Bounds on the addition energy of a wheel with 8 spokes in the Hubbard model

The nine sites have one orbital each, and the 16 bonds are 1–2–…–9, 1–8, 1–9, 2–9, 3–9, 4–9, 5–9, 6–9 and 7–9. The Hamiltonian is H = −t Σ hᵢⱼ + U Σ nᵢ↑nᵢ↓, where hᵢⱼ = Σσ (c†ᵢσ cⱼσ + h.c.) hops along a bond. Here t = 1 and U = 2, so energies are in units of t.

E(N) is the lowest energy of this finite lattice model with N electrons and any spin. We bound Δ = E(12) + E(10) − 2E(11).

Bounds are rounded outwards (lower ones down, upper ones up, after a tiny safety margin that can shift even round values). Differences and percentages come from the printed numbers.

The one-electron levels are −4, −1.4142 (twice), 0 (twice), 1.4142 (twice) and 2 (twice), so 11 free electrons leave an open shell, with one in the two orbitals at 1.4142.

energy | N = 10 | N = 11 | N = 12 | second difference
free electrons | −13.6568 | −12.2426 | −10.8284 | 0.0000
least interaction energy | 2 | 4 | 6 | 0
best determinant found (upper bounds) | −8.006 | −5.481 | −2.871 | 0.085
Lanczos vector (upper bounds) | −8.447 | −5.881 | −3.178 | 0.137

The Lanczos vectors have spins 0, 1/2 and 1. To prove Δ > 0, lower bounds on E(10) and E(12) must add up to more than 2×(−5.881) = −11.762. For each N we minimize ⟨H⟩ over moments for which ⟨A†B⟩ is a positive semidefinite matrix and ⟨A†(Σnᵢ − N)⟩ = 0, averaging over the 16 permutations of the sites that preserve H, and verify the dual solution in interval arithmetic. For N = 11 every multiplet has a member with total Sᶻ = ½, so that is fixed too. At odd N, operators that lead to an impossible sector are set to annihilate the state. Rung 0 draws A and B from 1, cᵢσ, nᵢ, nᵢ↑nᵢ↓, cᵢ↑cᵢ↓ and the spins Sᵢ, and each later rung adds a family, all together with adjoints, spin-rotated images and i ↔ j.

rung | added | most moments | seconds | E(10) ≥ | E(11) ≥ | E(12) ≥ | Δ ≥ | Δ ≤
0 | – | 59 | 0.2 | −11.314 | −8.001 | −4.586 | −4.138 | 4.377
1 | nᵢ↓cᵢ↑ on the 9 sites | 81 | 0.2 | −8.874 | −6.498 | −3.970 | −1.082 | 1.371
2 | Sᶻᵢcⱼ↑ + S⁻ᵢcⱼ↓ on the 16 bonds | 219 | 0.6 | −8.627 | −6.173 | −3.543 | −0.408 | 0.721
3 | Sᶻᵢcₖ↑ + S⁻ᵢcₖ↓ on the 20 pairs i, k two bonds apart | 523 | 3.2 | −8.510 | −6.012 | −3.346 | −0.094 | 0.399
4 | c†ⱼ↓cᵢ↑cᵢ↓ on the 16 bonds | 808 | 7.1 | −8.505 | −6.001 | −3.334 | −0.077 | 0.377
5 | nᵢcⱼ↑ on the 16 bonds | 1146 | 16 | −8.495 | −5.976 | −3.313 | −0.046 | 0.327
6 | c†ᵢσ cⱼσ′ and cᵢσ cⱼσ′ on the 16 bonds | 1250 | 18 | −8.495 | −5.974 | −3.307 | −0.040 | 0.323

No rung decides the sign of Δ, which the trial states put at 0.137. The last brackets on the three energies are 0.048, 0.093 and 0.129 wide, which makes that on Δ 0.363 wide, or 265% of the trial states' |Δ|.

Rung 6 gives these bounds when it is told less about the sector.

rung 6 with | E(10) ≥ | E(11) ≥ | E(12) ≥ | Δ ≥ | Δ ≤
no condition on Sᶻ | −8.495 | −6.042 | −3.307 | −0.040 | 0.459
only ⟨Σnᵢ⟩ = N | −8.495 | −6.043 | −3.308 | −0.041 | 0.461

These are some of the last rung's uncertified moments, with the symmetry-averaged trial states' in brackets.

moment | N = 10 | N = 11 | N = 12
⟨n₁⟩ | 1.155 (1.156) | 1.275 (1.276) | 1.389 (1.399)
⟨n₉⟩ | 0.758 (0.753) | 0.802 (0.793) | 0.888 (0.811)
Σ⟨nᵢ↑nᵢ↓⟩ | 2.325 (2.383) | 2.868 (2.945) | 3.533 (3.650)

Around other electron numbers, rung 6 gives:

N | E(N) ≥ | E(N) ≤ | Δ ≥ | trial Δ | Δ ≤
7 | −11.520 | −11.412 | – | – | –
8 | −10.982 | −10.881 | 0.458 | 0.705 | 0.907
9 | −9.784 | −9.645 | −0.187 | −0.038 | 0.240
10 | −8.495 | −8.447 | 1.136 | 1.368 | 1.464
11 | −5.974 | −5.881 | −0.040 | 0.137 | 0.323
12 | −3.307 | −3.178 | 0.085 | 0.278 | 0.536
13 | −0.297 | −0.197 | −0.016 | 0.194 | 0.394
14 | 2.897 | 2.978 | −0.051 | 0.051 | 0.213
15 | 6.202 | 6.204 | – | – | –